Ising model on the fcc lattice of corners and face centres, with J₁, J₁′ and J₂′

The infinite fcc lattice of corners and face centres consists of the integer points (x, y, z) with no odd coordinate (type A) or two (type B), with metric R² = x² + y² + z². Each site has a spin σ = ±1, and H = Σ J σᵢσⱼ, counting each pair once, with couplings labelled by symmetry class.

class | R² | example | pairs per site
1 | 2 | (0,0,0) to (1,1,0), A–B | 3
1′ | 2 | (1,1,0) to (1,0,1), B–B | 3
2′ | 4 | (0,0,0) to (2,0,0), A–A | 3/4

Bound the ground-state energy per site, E₀, for (J₁, J₁′, J₂′) = (2, 1, 1), (3, 2, 1), (−3, 2, 1) and (−8, 8, −5).

With spatial averages C = ⟨σᵢσⱼ⟩, the energy per site is E = 3J₁C₁ + 3J₁′C₁′ + (3/4)J₂′C₂′. An inequality that holds in every state of a small cluster can be averaged over all the cluster's symmetry images. That makes it a linear constraint on these moments in any configuration, periodic or not. Below, a, b, c, … are the values on a cluster's sites, in order, and brackets give the classes of their pairs. Each step adds a constraint that the last optimum violates, and minimizes E again. The steps were picked from a wider search, with the final certificate known.

For (2, 1, 1), E = 6C₁ + 3C₁′ + (3/4)C₂′. Term by term, E ≥ −39/4 at the moments (C₁, C₁′, C₂′) = (−1, −1, −1).
On the equilateral triangle a (0,0,0), b (1,1,0), c (1,0,1) [ab, ac in class 1; bc in 1′], ⟨(a+b+c)²⟩ = 3 + 4C₁ + 2C₁′ ≥ 1, as the sum is odd, so L₁ = 1 + 2C₁ + C₁′ ≥ 0. It was −2 at the last optimum; now linear programming gives E ≥ −15/4 at (−1, 1, −1).
On the right triangle a (0,0,0), b (2,0,0), c (1,1,0) [ac, bc in 1; ab in 2′], (a+b+c)² ≥ 1 gives L₂ = 1 + 2C₁ + C₂′ ≥ 0. It was −2, but (0, −1, −1) still reaches −15/4.
On (1,1,0), (1,0,1), (0,1,1) [all pairs in class 1′], (a+b+c)² ≥ 1 gives L₃ = 1 + 3C₁′ ≥ 0. It was −2; now E ≥ −13/4 at (−1/3, −1/3, −1/3).
On a (0,0,0), b (2,0,0), c (1,1,0), d (1,0,1), e (0,1,1), f (2,1,1), g (1,2,1), add these lines, whose means follow the arrows:
  6(ac + ad + bc + bd) + 2(ae + bf) → 28C₁
  7cd + 3(ce + cf + de + df) + eg + fg − cg → 20C₁′
  6ab → 6C₂′
  ef − dg → 0, in a further class 2″, with R² = 4
  2(af + be) − 2(ag + bg) → 0, in a further class 3, with R² = 6
Over 2⁷ states the least sum is −14, so L₄ = 7 + 14C₁ + 10C₁′ + 3C₂′ ≥ 0. It was −2; now E ≥ −3 at (−1/2, 0, 0).
The certificate is E + 3 = (7/4)L₁ + (3/8)L₂ + (1/8)L₄, in which no term is negative. From above, a search of periodic cells suggests σ = −1 only at (0,0,0), (2,0,0), (2,2,0), (0,1,1), (1,2,1), (3,2,1), (0,3,1), (2,0,2), (1,1,2), (3,1,2), (1,3,2), (3,3,2), (0,1,3), (1,2,3), (3,2,3), (0,3,3), with periods (4,0,0), (0,4,0), (0,0,4) (32-site cell). Per cell 72 of 96, 48 of 96 and 12 of 24 pairs are antiparallel, which matches the optimum, so E₀ = −3.
Relative to the ordering energy (a uniformly random configuration’s energy minus this one’s), 3, the gap went 225%, 25%, 25%, 8.3%, 0, and dropping one constraint reopens it to 35% (L₁), 25% (L₂) or 8.3% (L₄). For general couplings the multipliers are (10J₁ − 8J₁′ − 5J₂′)/4 on L₁, (6J₁ − 12J₁′ + 3J₂′)/8 on L₂ and (4J₁′ + J₂′ − 2J₁)/8 on L₄. Varying J₂′ alone, the proof holds for 0 ≤ J₂′ ≤ 12/5. Below 0 the structure is beaten by σ = −1 only where x ≡ 1 mod 2 (4-site cell), with moments (−1/3, −1/3, 1).

For (3, 2, 1), E = 9C₁ + 6C₁′ + (3/4)C₂′. With L₁ to L₄, E ≥ −19/4 at (−1/3, −1/3, 1/3).
The certificate is E + 19/4 = (11/4)L₁ + (1/4)L₃ + (1/4)L₄. Take σ = −1 only at (0,0,0), (1,0,1), (1,1,2), (1,0,3), with periods (2,0,0), (0,2,0), (0,0,4) (8-site cell). Per cell 16 of 24, 16 of 24 and 2 of 6 pairs are antiparallel, which matches the optimum, so E₀ = −19/4.
Relative to the ordering energy, 19/4, dropping one constraint reopens the gap to 23% (L₁), 11% (L₃) or 11% (L₄). As C₂′ = 1/3 − (7/3)L₁ − (1/3)L₃ + (1/3)L₄, any configuration within ε of E₀ has 1/3 − (4/3)ε ≤ C₂′ ≤ 1/3 + (4/3)ε.

For (−3, 2, 1), E = −9C₁ + 6C₁′ + (3/4)C₂′. With L₁ to L₄, E ≥ −47/4 at (1, −1/3, −1).
On the sites of L₁, (b+c−a)² ≥ 1 gives L₅ = 1 − 2C₁ + C₁′ ≥ 0. It was −4/3; now E ≥ −23/4 at (1/3, −1/3, −1).
On the sites of L₂, (a+b−c)² ≥ 1 gives L₆ = 1 − 2C₁ + C₂′ ≥ 0. It was −2/3; now E ≥ −21/4 at (1/3, −1/3, −1/3).
On the sites of L₄, add:
  −2(ae + bf) − 6(ac + ad + bc + bd) → −28C₁
  7cd + 3(ce + cf + de + df) + eg + fg − cg → 20C₁′
  6ab → 6C₂′
  ef − dg → 0, in class 2″
  2(ag + bg) − 2(af + be) → 0, in class 3
Over 2⁷ states the least sum is −14, so L₇ = 7 − 14C₁ + 10C₁′ + 3C₂′ ≥ 0. It was −2; now E ≥ −19/4 at (1/3, −1/3, 1/3).
The certificate is E + 19/4 = (1/4)L₃ + (11/4)L₅ + (1/4)L₇. Take σ = −1 only at (0,0,0), (1,1,0), (0,1,1), (1,0,3), with periods (2,0,0), (0,2,0), (0,0,4) (8-site cell). Per cell 8 of 24, 16 of 24 and 2 of 6 pairs are antiparallel, which matches the optimum, so E₀ = −19/4.
Relative to the ordering energy, 19/4, the gap went 147%, 21%, 11%, 0, and dropping one constraint reopens it to 11% (L₃), 23% (L₅) or 11% (L₇). The simpler choice of σ = +1 only at (1,0,1), with periods (2,0,0), (0,2,0), (0,0,2) (4-site cell) has moments (1/3, −1/3, 1), so the certificate's nonzero term is L₇ = 2, and it lies (1/4)·2 = 1/2 above the lower bound.

For (−8, 8, −5), E = −24C₁ + 24C₁′ − (15/4)C₂′. With L₁ to L₇, E ≥ −79/4 at (1/3, −1/3, 1).
The certificate is E + 79/4 = 4L₃ + 12L₅ + (15/4)(1 − C₂′). Take σ = +1 only at (1,0,1), with periods (2,0,0), (0,2,0), (0,0,2) (4-site cell). Per cell 4 of 12, 8 of 12 and 0 of 3 pairs are antiparallel, which matches the optimum, so E₀ = −79/4.
Relative to the ordering energy, 79/4, dropping one constraint reopens the gap to 41% (L₃) or 17% (L₅). As C₁ = 1/3 + (1/6)L₃ − (1/2)L₅, any configuration within ε of E₀ has 1/3 − (1/24)ε ≤ C₁ ≤ 1/3 + (1/24)ε.

The searches whose results were kept took 0.6 s.